Handy–Bessis bounds for the potential −0.8x² − 1.2x on −1 < x < 2

A particle is held in −1 < x < 2 by hard walls, where ψ = 0. It has H = p² + V, with V = −0.8x² − 1.2x and ħ = 2m = 1. Bound the lowest level, E₀.

Bounds, including derived ones, are rounded outwards (lower ones down, upper ones up). Widths and widening factors come from the printed numbers.

The lowest state has no node, so μₜ = ∫xᵗψ dx are the moments of a positive measure. For a test function h, (H − E)h = R with
  R = −h″ + (−0.8x² − 1.2x − E)h.
At E = E₀, ∫Rψ dx = −σ₋h(−1) − σ₊h(2), where σ₋ = |ψ′| at x = −1 and σ₊ = |ψ′| at x = 2. Taking h = xᵗ gives
  −0.8μₜ₊₂ − 1.2μₜ₊₁ − Eμₜ − t(t − 1)μₜ₋₂ + σ₋·(−1)ᵗ + σ₊·2ᵗ = 0
With μ₀ = 1, in terms of E, μ₁, μ₂ and μ₃,
  σ₊ = (5E + 6μ₁ + 5Eμ₁ + 10μ₂ + 4μ₃)/15
  σ₋ = (10E + 12μ₁ − 5Eμ₁ + 2μ₂ − 4μ₃)/15
  μ₄ = −2.5 + 2.5E + 3μ₁ + 1.25Eμ₁ + 3.5μ₂ − 1.25Eμ₂ − 0.5μ₃
  μ₅ = 3.75 − 1.25E − 9μ₁ + 1.875Eμ₁ + 1.25μ₂ + 1.875Eμ₂ + 3.75μ₃ − 1.25Eμ₃

Their Hankel matrix must be positive, also when weighted by 2 + x − x². For instance,
  μ₂μ₄ − μ₃² = −2.5μ₂ + 2.5Eμ₂ + 3μ₁μ₂ + 1.25Eμ₁μ₂ + 3.5μ₂² − 1.25Eμ₂² − 0.5μ₂μ₃ − μ₃² ≥ 0
Where that fails, some h has R > 0 and is not negative at a wall, which the integral above forbids at E₀. At E = −3,
  h = −x² + 4.2
  h″ = −2
  R = 0.8x⁴ + 1.2x³ − 6.36x² − 5.04x + 14.6
R is positive for −1 < x < 2, with minimum 0.22 at x ≈ 1.72. As h > 0 too, the local energy E + R/h exceeds E, and E₀ > −3 (Barta).
At E = −0.36,
  h = −x⁸ + 10x⁷ − 36x⁵ − 76x⁴ − 50x³ + 73.7x² + 507.2x + 434.9
  h″ = −56x⁶ + 420x⁵ − 720x³ − 912x² − 300x + 147.4
  R = 0.8x¹⁰ − 6.8x⁹ − 12.36x⁸ + 32.4x⁷ + 160x⁶ − 301.76x⁵ − 26.32x⁴ + 207.8x³ − 18.028x² − 39.288x + 9.164
R is positive for −1 < x < 2, with minimum 0.22 at x ≈ 1.21. Also h > 0, so E₀ > −0.36.
At E = 1.4,
  h = −x⁴ + 3x³ + 4x² − 8.5x − 6.7
  h″ = −12x² + 18x + 8
  R = 0.8x⁶ − 1.2x⁵ − 5.4x⁴ − 2.2x³ + 21.96x² + 1.94x + 1.38
R is positive for −1 < x < 2, with minimum 1.3 at x ≈ −0.0439. Here h(−1) = 1.8 and h(2) = 0.3, and h changes sign at x ≈ −0.707 and 1.97. Kept only where h < 0, so that hR < 0, the test function is a trial state of energy below E, so E₀ < 1.4.
At E = −0.25,
  h = −x⁶ + 2x⁵ + 3x⁴ + x³ − 2.4x² − 16.6x − 13.1
  h″ = −30x⁴ + 40x³ + 36x² + 6x − 4.8
  R = 0.8x⁸ − 0.4x⁷ − 5.05x⁶ − 3.9x⁵ + 31.47x⁴ − 23.59x³ − 6.2x² + 5.57x + 1.525
R is positive for −1 < x < 2, with minimum 0.13 at x ≈ 0.911. Here h(−1) = 0.1 and h(2) = 0.1, and h changes sign at x ≈ −0.981 and just inside the wall, so E₀ < −0.25.
The table has the best bounds found as more moments are used, each with an exactly checked h. Diagonalization guides the search for E. The interval's width is relative to the first excitation energy, E₁ − E₀ ≈ 3.54.

moments up to | matrix size | E₀ | width | seconds
x² | 2 | ≥ −5.7 | — | 0.03
x⁴ | 3 | ≥ −2.1 | — | 0.04
x⁶ | 4 | [−0.69, 0.9] | 0.45 | 0.05
x⁸ | 5 | [−0.43, −0.27] | 0.045 | 0.06
x¹⁰ | 6 | [−0.355, −0.320] | 0.0099 | 0.06
x¹² | 7 | [−0.33602, −0.33541] | 1.7×10⁻⁴ | 0.07
x¹⁴ | 8 | [−0.33586, −0.33568] | 5.1×10⁻⁵ | 0.08
x¹⁶ | 9 | [−0.3357735, −0.3357705] | 8.5×10⁻⁷ | 0.1
x²⁰ | 11 | [−0.33577168, −0.33577166] | 5.6×10⁻⁹ | 0.2

With moments up to x⁸: leaving out the matrix weighted by 2 + x − x² widens the interval to [−0.63, −0.27], by a factor of 2.3.

Let E* be the lowest level for V = −0.8x² − 0.6x. With test functions h,
  R = −h″ + (−0.8x² − 0.6x − E)h
  −0.8μₜ₊₂ − 0.6μₜ₊₁ − Eμₜ − t(t − 1)μₜ₋₂ + σ₋·(−1)ᵗ + σ₊·2ᵗ = 0
  σ₊ = (5E + 3μ₁ + 5Eμ₁ + 7μ₂ + 4μ₃)/15
  σ₋ = (10E + 6μ₁ − 5Eμ₁ + 5μ₂ − 4μ₃)/15
  μ₄ = −2.5 + 2.5E + 1.5μ₁ + 1.25Eμ₁ + 2.75μ₂ − 1.25Eμ₂ + 0.25μ₃
At E = 0.07,
  h = x⁶ − x⁵ − 6x⁴ − 3x³ − 1.5x² + 30.4x + 33.26
  h″ = 30x⁴ − 20x³ − 72x² − 18x − 3
  R = −0.8x⁸ + 0.2x⁷ + 5.33x⁶ + 6.07x⁵ − 26.58x⁴ − 3.21x³ + 27.257x² − 4.084x + 0.6718
R is positive for −1 < x < 2, with minimum 0.20 at x ≈ 1.50. Also h > 0, so E* > 0.07.
At E = 0.2,
  h = −x⁶ + 2x⁵ + 2.6x⁴ + 2.1x³ + 1.7x² − 22x − 21.18
  h″ = −30x⁴ + 40x³ + 31.2x² + 12.6x + 3.4
  R = 0.8x⁸ − x⁷ − 3.08x⁶ − 3.64x⁵ + 26.86x⁴ − 23.84x³ − 1.396x² + 4.508x + 0.836
R is positive for −1 < x < 2, with minimum 0.044 at x ≈ 0.975. Here h(−1) = 0.02 and h(2) = 0.02, and h changes sign just inside the walls, so E* < 0.2.
Moments up to x²⁰ put E* in [0.15549318, 0.15549319], and E* − E₀ in [0.49126484, 0.49126487].